Ground-state bootstrap of a Kerr oscillator and one linear mode with one-photon driving

Bosonic modes a and b have, with no cut-off on the number of quanta,
  H = a†²a² − 2a†a − (a† + a) + b†b + (a†b + b†a).
Bound its lowest eigenvalue E₀ on both sides.

Bounds, including derived ones, are rounded outwards (lower ones down, upper ones up). Widths and growth factors come from the printed numbers, and keep two significant digits.

Means are taken in a ground state, averaged over complex conjugation, so they are real. The equations of motion are
  [a, H] = 2a†a² − 2a + b − 1
  [b, H] = a + b
Stationarity, ⟨[O, H]⟩ = 0, gives
  O = a: 2⟨a†a²⟩ − 2⟨a⟩ + ⟨b⟩ − 1 = 0
  O = b: ⟨a⟩ + ⟨b⟩ = 0
  O = a²: 4⟨a†a³⟩ − 2⟨a²⟩ + 2⟨ab⟩ − 2⟨a⟩ = 0
  O = a†b: −2⟨a†b†a²⟩ + ⟨a†a⟩ + 3⟨b†a⟩ − ⟨b†b⟩ + ⟨b⟩ = 0
  O = ab: 2⟨a†a²b⟩ + ⟨a²⟩ − ⟨ab⟩ + ⟨b²⟩ − ⟨b⟩ = 0
No operator lowers the ground energy, so ⟨O†[H, O]⟩ ≥ 0:
  O = a: −2⟨a†²a²⟩ + 2⟨a†a⟩ − ⟨b†a⟩ + ⟨a⟩ ≥ 0
  O = a†: 2⟨a†²a²⟩ + 2⟨a†a⟩ + ⟨b†a⟩ − ⟨a⟩ − 2 ≥ 0
  O = b: −⟨b†a⟩ − ⟨b†b⟩ ≥ 0
  O = b†: ⟨b†a⟩ + ⟨b†b⟩ + 1 ≥ 0
  O = a†a: −⟨b†a⟩ + ⟨a⟩ ≥ 0
  O = a†b: 2⟨a†²b†a²b⟩ − ⟨a†b†a²⟩ + ⟨a†b†ab⟩ + ⟨b†²ab⟩ − ⟨b†ab⟩ − ⟨b†a⟩ − 3⟨b†b⟩ ≥ 0

For a short certificate, H equals −5.87 + v†Gv, where the positive pivots of G's Gaussian elimination show that it is a sum of squares:
  v = (b, a†a, b†, a, a†, 1), G = [0.9295, 0.2469, 0, 0.8708, 0.0927, −0.5853; 0.2469, 1, −0.2469, 0.5016, −0.5016, −2.185; 0, −0.2469, 0.0705, −0.0927, 0.1292, 0.5853; 0.8708, 0.5016, −0.0927, 1.0319, 0, −1.438; 0.0927, −0.5016, 0.1292, 0, 0.3381, 0.9396; −0.5853, −2.185, 0.5853, −1.438, 0.9396, 5.4614], pivots ≈ 0.93, 0.93, 0.0053, 0.052, 0.0015, 0.016
So E₀ ≥ −5.87.

By themselves, squares O†O with O above weight 2 add nothing, since their leading terms can't cancel. They count in the rows that impose both ⟨O†O⟩ ≥ 0 and ⟨O†[H, O]⟩ ≥ 0. The weights are 1 for a and 2 for b. The table has the least and greatest ⟨H⟩ that the constraints allow, for all O up to a weight, from exactly checked semidefinite duals. The width between them is relative to 0.888, the best upper bound's gain over the best coherent state, whose energy is about −4.848.

constraints | free moments | lower | upper | width | seconds
squares only | 16 | −5.797 | none | — | 0.02
both, weight 2 | 14 | −5.797 | −1.821 | 4.5 | 0.04
both, weight 3 | 33 | −5.7464 | −5.393 | 0.40 | 0.3
both, weight 4 | 60 | −5.73649931 | −5.73638 | 1.3×10⁻⁴ | 0.5
both, weight 5 | 102 | −5.736498874 | −5.736498869 | 5.6×10⁻⁹ | 3

A trial state with 30 oscillator states a mode gives E₀ ≤ −5.736498873. With constraints left out at weight 4, each bound's distance from the opposite end of the best interval, [−5.736498874, −5.736498873], grows by the factor in brackets:

restriction | lower | upper
O above weight 2 only annihilates | −5.756 (×45000) | −4.020 (×14000)
O above weight 2 has at most one creation operator | −5.736554 (×130) | −5.7291 (×62)
no O above weight 2 mixes modes | −5.7387 (×5000) | −5.678 (×490)
⟨O†O⟩ only to weight 3 | −5.73719 (×1600) | −5.7275 (×76)

With ⟨H⟩ at most the trial state's energy, the constraints bound other means, beside uncertified values.

mean of | certified at weight 4 | an optimum with squares only
a†a | [2.17526, 2.17527] | 2.19
b†b | [1.91415, 1.91416] | 1.95
a†²a² | [3.37373, 3.37375] | 3.31
a† + a | [2.73517, 2.73518] | 2.67
a†² + a² | [2.80336, 2.80337] | 2.64
a†b + b†a | [−3.93870, −3.93868] | −4.01
a†b† + ab | [−3.44519, −3.44517] | −3.41
a†b†ab | [3.85674, 3.85676] | not fixed

The best coherent state, rounded to a = 1.4 and b = −1.4, gives E₀ ≤ −4.838. The ratio ⟨a†²a²⟩/⟨a†a⟩² is in [0.7129, 0.7131], so the number distribution is narrower than Poisson's. The variance of a + a† is in [0.6726, 0.6728], below the vacuum's 1. The covariance of a†a and b†b is negative, in [−0.30708, −0.30701].